12 repelling beads joined by 20 springs

Classical beads a to l move in three dimensions. Each of the springs ab, ad, ai, bc, bh, cd, cl, de, ef, eh, el, fg, fj, gh, gk, hi, ij, il, jk, kl has the energy r²/2, and each of the 66 pairs of beads adds 1/r, r being their distance. Springs can cross. Enclose the lowest energy E₀.

Bounds are rounded outwards (lower ones down, upper ones up), the best c down, and energies in other dimensions up. Unless stated otherwise, gaps come from the printed bounds.

For any w > 0, 1/r ≥ m(w) − wr²/2 with m = (3/2)w^(1/3), and equality at w = 1/r³. Giving each pair a weight w leaves Σ m(w) plus a quadratic form in the positions, with the matrix Ω = L − L(w), where L is the springs' graph Laplacian and L(w) that of the weights. So Ω ⪰ 0 proves E₀ ≥ Σ m(w).

Equal weights. The degrees are 3, 3, 3, 3, 4, 3, 3, 4, 4, 3, 3, 4, and det(λ − L) = λ(λ − 1)(λ − 3)²(λ − 4)²(λ² − 8λ + 13)²(λ² − 9λ + 16). Its lowest nonzero root, 1, must cover the eigenvalue 12w of L(w), so w = 0.08333 (rounded down) and E₀ ≥ 43.24.

Paths. There are 20, 34, 12 pairs at graph distances D = 1, 2, 3. Try w = c/D³. By Cauchy–Schwarz a pair's r² is at most D times the sum of r² along a shortest path, so it loads each spring there by c/D², shared equally among such paths. The loads, divided by c, are
ai bh cl de ef gh ij kl: 1 + 4/4 + 3/9 = 2.3333
eh el hi il: 1 + 4/4 + 1/9 = 2.1111
ad bc fj gk: 1 + 3/4 + 1/9 = 1.8611
ab cd fg jk: 1 + 2/4 + 1/9 = 1.6111
Loads up to 1 keep Ω ⪰ 0, so c ≈ 0.4286. The unrounded c gives m ≈ 1.1309, 0.5655, 0.3770 and E₀ ≥ 46.36. Testing Ω directly allows c = 0.5413, for 50.12.

Free weights. E is convex in the Gram matrix of the beads, so its minimum in 11 dimensions is easy to find, and its unrounded distances give the best w, here rounded down.
pairs | D | r | w | m | r in 3D
ab cd fg jk | 1 | 1.192 | 0.59 | 1.2581 | 1.00–1.27
ad bc fj gk | 1 | 1.281 | 0.476 | 1.1712 | 1.11–1.41
ai bh cl de ef gh ij kl | 1 | 1.465 | 0.318 | 1.0238 | 1.44–1.68
eh el hi il | 1 | 1.304 | 0.45 | 1.1495 | 0.97–1.48
ac bd fk gj | 2 | 1.618 | 0.236 | 0.9270 | 1.44–1.88
ae bl ch di ej fi gl hk | 2 | 2.003 | 0.124 | 0.7480 | 1.72–2.28
ah bi ce dl eg fh ik jl | 2 | 1.843 | 0.159 | 0.8126 | 1.57–2.03
aj bg ck df | 2 | 2.867 | 0.0424 | 0.5231 | 2.88–3.18
al be ci dh ek fl gi hj | 2 | 2.051 | 0.115 | 0.7294 | 1.64–2.25
ei hl | 2 | 1.590 | 0.248 | 0.9424 | 1.18–1.94
af bk cg dj | 3 | 3.056 | 0.035 | 0.4907 | 2.99–3.28
ag ak bf bj cf cj dg dk | 3 | 3.159 | 0.0317 | 0.4747 | 3.00–3.30
Ω has the diagonal 0.841, 0.841, 0.841, 0.841, 1.42, 0.841, 0.841, 1.42, 1.42, 0.841, 0.841, 1.42, and exact elimination finds only the positive pivots 0.841, 0.641, 0.514, 0.367, 0.635, 0.233, 0.494, 0.01, 0.03, 0.009, 0.02. So E₀ ≥ 54.27. Weights of 14 digits (<0.01 s) give 54.31, and with the best of 150 descents in 3D,
54.31 ≤ E₀ ≤ 55.36.

Relative to the upper bound, the gap is 22% with equal weights, 16% with paths, 9.5% with the best c and 1.9% with free weights. The relaxed optimum spans 4 dimensions (numerically), with Σx² = 15.9, 2.90, 2.90, 2.84 along its principal axes. The trial has Σx² = 16.5, 4.57, 4.00. Of the gap, from unrounded values, 16.5% is the quadratic form Ω, and the tangents lose 83.5%, led by the rows of eh (21.2%), ei (11.2%) and al (9.2%). The best energies found in 1D (86.30) and in 2D (58.15) obey the same bound.